Gap of a frustration-free condensate with 2 modes

N bosons with annihilators a, b have the Hamiltonian H/N, where H = B₁†B₁ + B₂†B₂ and
B₁ = a² − b²
B₂ = ab − b²
Bound the least nonzero level Δ as N → ∞.

All bounds are rounded outwards (lower ones down, upper ones up). The percentage width comes from the printed bounds.

H is a sum of positive terms hᵢⱼ, one for each pair of particles. On monomials in the creation operators it acts by differentiation, and is an integer matrix. Two particles: H = [[2,0,−2], [0,1,−2], [−2,−1,4]] on a²,ab,b². So a pair term has norm at most 5.562.

Upper bounds. A condensate φ on which every B vanishes has zero energy. Move one boson to an eigenvector of the weighted sum of ∇B∇Bᵀ/|φ|². That state is an eigenstate of H/N up to an error of order 1/√N, so each nonzero eigenvalue x is at least Δ. For example, by amplitudes a:b,
1:1 has [[5,−5], [−5,5]]/2, x(x − 5) = 0, so Δ ≤ 5.

Lower bounds. H² sums products of pair terms that coincide (≥ 0), share one particle (T) or are disjoint (R ≥ 0). If T + tR ≥ κH for n particles and some fixed t, averaging over the n-subsets of N particles gives T + tR(n − 3)/(N − 3) ≥ κH(N − 2)/(n − 2). For large N the left side is at most H², so Δ ≥ κ/(n − 2). For n = 3, κ is the least generalized eigenvalue away from the zero mode. On the class of connected states on which H acts:
a³,a²b,ab²,b³: H = [[6,0,−2,0], [0,4,−2,−6], [−6,−2,6,−6], [0,−2,−2,12]], T = [[24,0,−12,12], [0,18,−2,−48], [−36,−2,36,−66], [12,−16,−22,102]], 3κ³ − 48κ² + 225κ − 320 = 0, κ = 2.818
So Δ ≥ 2.81.
For n = 4, t = 1, κ is the least generalized eigenvalue away from the zero mode. On the class of connected states on which H acts:
a⁴,a³b,a²b²,ab³,b⁴: H = [[12,0,−2,0,0], [0,9,−2,−6,0], [−12,−3,10,−6,−12], [0,−6,−4,15,−12], [0,0,−2,−3,24]], T + R = [[120,0,−32,12,24], [0,90,−12,−96,96], [−192,−18,136,−72,−264], [48,−96,−48,246,−360], [24,24,−44,−90,504]], 19κ⁴ − 1010κ³ + 18792κ² − 145512κ + 399056 = 0, κ = 7.104
So Δ ≥ 3.55.

Lower bounds on Δ as n grows. Knabe's version uses only the n-particle gap ε and the pair term's norm, and the other columns are κ/(n − 2):
n | largest matrix | gap ε of H ≥ | Knabe (ε − 5.562)/(n − 2) | t = 0 | t = 1 | t = 100 | seconds
3 | 4 | 4.288 | none | 2.81 | 2.81 | 2.81 | 0.01
4 | 5 | 8.573 | 1.5055 | 2.84 | 3.55 | 4.9910 | 0.01
5 | 6 | 14.29 | 2.90 | 2.84 | 4.27 | 4.9958 | 0.02
7 | 8 | 29.41 | 4.7696 | 2.85 | 4.81 | 4.9979 | 0.01
10 | 11 | 44.49 | 4.866 | 2.85 | 4.89 | 4.9988 | 0.01
15 | 16 | 69.54 | 4.92 | 2.85 | 4.935 | 4.99933 | 0.01
25 | 26 | 119.5 | 4.95 | 2.85 | 4.964 | 4.99963 | 0.02

So 4.99963 ≤ Δ ≤ 5, a width of 0.0074% of the upper bound. A worst state (uncertified) at n = 25, t = 100 has mean composition 50:50%, against 50:50% for the best condensate above.